Bazley's projection for a perturbed oscillator on the line

(a) A particle on the line has H = −d²/dx² + V with V = V₀ + P, V₀ = x²/4 and P = 2/(x⁴ + 4) (ħ²/2m = 1). E₀ is its lowest energy. Bound E₀ from below using only matrix elements of 1/P.
(b) As in (a), with V₀ = x².

Bounds are rounded outwards (lower ones down, upper ones up). Gaps and percentages come from the rounded numbers as printed.

(a) The ground state has no node, so work among even states. By symmetry all formulas are written for x > 0.

With V₀ alone the levels are eₙ = (1/2)(4n + 1), so E₀ ≥ 1/2. As P > 0, Cauchy–Schwarz gives P ≥ Σ|φᵢ⟩(M⁻¹)ᵢⱼ⟨φⱼ| over the first few eigenfunctions, with Mᵢⱼ = (φᵢ, φⱼ/P). This leaves all other levels unmoved. Here 1/P = x⁴/2 + 2. In units of ‖φ₀‖², integrals are averages over e^(−x²/2), with ⟨xⁿ⁺²⟩/⟨xⁿ⟩ = n + 1.

Start with φ₀ = e^(−x²/4):
  M₀₀ = ⟨2 + x⁴/2⟩ = 2 + 3/2 = 7/2
The lowest level moves to 1/2 + 2/7 = 11/14, which is under e₁ = 5/2 and so bounds E₀.

Add φ₁ = (1 − x²)e^(−x²/4), of energy 5/2 and squared norm 2:
  M₀₁ = ⟨2 − 2x² + x⁴/2 − x⁶/2⟩ = 2 − 2 + 3/2 − 15/2 = −6
  M₁₁ = ⟨2 − 4x² + 5x⁴/2 − x⁶ + x⁸/2⟩ = 2 − 4 + 15/2 − 15 + 105/2 = 43
On this span the operator is diag(e) + M⁻¹diag(‖φ‖²) = [[401/458, 24/229], [12/229, 1173/458]]. Its characteristic equation 916E² − 3148E + 2049 = 0 has no root below 0.872, which is under e₂ = 9/2 and so bounds E₀.

Upper bound. Take ψ = (4 + 4x² + x⁴ + x⁶)φ with φ = e^(−x²), where the prefactor cancels the denominator of P. Averaging over the normalized φ², ⟨xⁿ⁺²⟩/⟨xⁿ⟩ = (n + 1)/4, so ⟨x²⟩ = 1/4, ⟨x⁴⟩ = 3/16, ⟨x⁶⟩ = 15/64, ⟨x⁸⟩ = 105/256, ⟨x¹⁰⟩ = 945/1024, ⟨x¹²⟩ = 10395/4096 and ⟨x¹⁴⟩ = 135135/16384. Then
  norm = ⟨x¹² + 2x¹⁰ + 9x⁸ + 16x⁶ + 24x⁴ + 32x² + 16⟩ = 10395/4096 + 945/512 + 945/256 + 15/4 + 9/2 + 8 + 16 = 165171/4096
  kinetic = ⟨4x¹⁴ − 16x¹² + 32x¹⁰ − 32x⁸ + 16x⁶⟩ = 135135/4096 − 10395/256 + 945/32 − 105/8 + 15/4 = 51375/4096
  potential = ⟨x¹⁴/4 + x¹²/2 + 9x¹⁰/4 + 6x⁸ + 10x⁶ + 18x⁴ + 20x² + 8⟩ = 135135/65536 + 10395/8192 + 8505/4096 + 315/128 + 75/32 + 27/8 + 5 + 8 = 1742407/65536
and E₀ ≤ (51375/4096 + 1742407/65536)/(165171/4096) < 0.971.

So 0.872 ≤ E₀ ≤ 0.971, a gap of 25% of the shift that P causes (0.396). Numerically (uncertified) E₀ ≈ 0.8960. On the same scale the lower bounds 0.500, 0.785 and 0.872 miss it by 100%, 28% and 6.1%, and the upper by 19%.

(b) With V₀ alone the levels are eₙ = 4n + 1, so E₀ ≥ 1. Here 1/P = x⁴/2 + 2. In units of ‖φ₀‖², integrals are averages over e^(−x²), with ⟨xⁿ⁺²⟩/⟨xⁿ⟩ = (n + 1)/2.

Start with φ₀ = e^(−x²/2):
  M₀₀ = ⟨2 + x⁴/2⟩ = 2 + 3/8 = 19/8
The lowest level moves to 1 + 8/19 = 27/19, which is under e₁ = 5 and so bounds E₀.

Add φ₁ = (1 − 2x²)e^(−x²/2), of energy 5 and squared norm 2:
  M₀₁ = ⟨2 − 4x² + x⁴/2 − x⁶⟩ = 2 − 2 + 3/8 − 15/8 = −3/2
  M₁₁ = ⟨2 − 8x² + 17x⁴/2 − 2x⁶ + 2x⁸⟩ = 2 − 4 + 51/8 − 15/4 + 105/8 = 55/4
On this span the operator is diag(e) + M⁻¹diag(‖φ‖²) = [[1413/973, 96/973], [48/973, 5017/973]]. Its characteristic equation 973E² − 6430E + 7281 = 0 has no root below 1.4508, which is under e₂ = 9 and so bounds E₀.

Upper bound. Take ψ = (4 + 3x² + x⁴ + 3x⁶/4)φ with φ = e^(−5x²/4), where the prefactor cancels the denominator of P. Averaging over the normalized φ², ⟨xⁿ⁺²⟩/⟨xⁿ⟩ = (n + 1)/5, so ⟨x²⟩ = 1/5, ⟨x⁴⟩ = 3/25, ⟨x⁶⟩ = 3/25, ⟨x⁸⟩ = 21/125, ⟨x¹⁰⟩ = 189/625, ⟨x¹²⟩ = 2079/3125 and ⟨x¹⁴⟩ = 27027/15625. Then
  norm = ⟨9x¹²/16 + 3x¹⁰/2 + 11x⁸/2 + 12x⁶ + 17x⁴ + 24x² + 16⟩ = 18711/50000 + 567/1250 + 231/250 + 36/25 + 51/25 + 24/5 + 16 = 1301591/50000
  kinetic = ⟨225x¹⁴/64 − 15x¹²/2 + 137x¹⁰/8 + x⁸ − 15x⁶/4 + 28x⁴ + 16x²⟩ = 243243/40000 − 6237/1250 + 25893/5000 + 21/125 − 9/20 + 84/25 + 16/5 = 501923/40000
  potential = ⟨9x¹⁴/16 + 3x¹²/2 + 11x¹⁰/2 + 105x⁸/8 + 20x⁶ + 61x⁴/2 + 28x² + 8⟩ = 243243/250000 + 6237/6250 + 2079/1250 + 441/200 + 12/5 + 183/50 + 28/5 + 8 = 6374773/250000
and E₀ ≤ (501923/40000 + 6374773/250000)/(1301591/50000) < 1.4616.

So 1.4508 ≤ E₀ ≤ 1.4616, a gap of 2.4% of the shift that P causes (0.453). Numerically (uncertified) E₀ ≈ 1.45292. On the same scale the lower bounds 1.0000, 1.4210 and 1.4508 miss it by 100%, 7.0% and 0.47%, and the upper by 1.9%.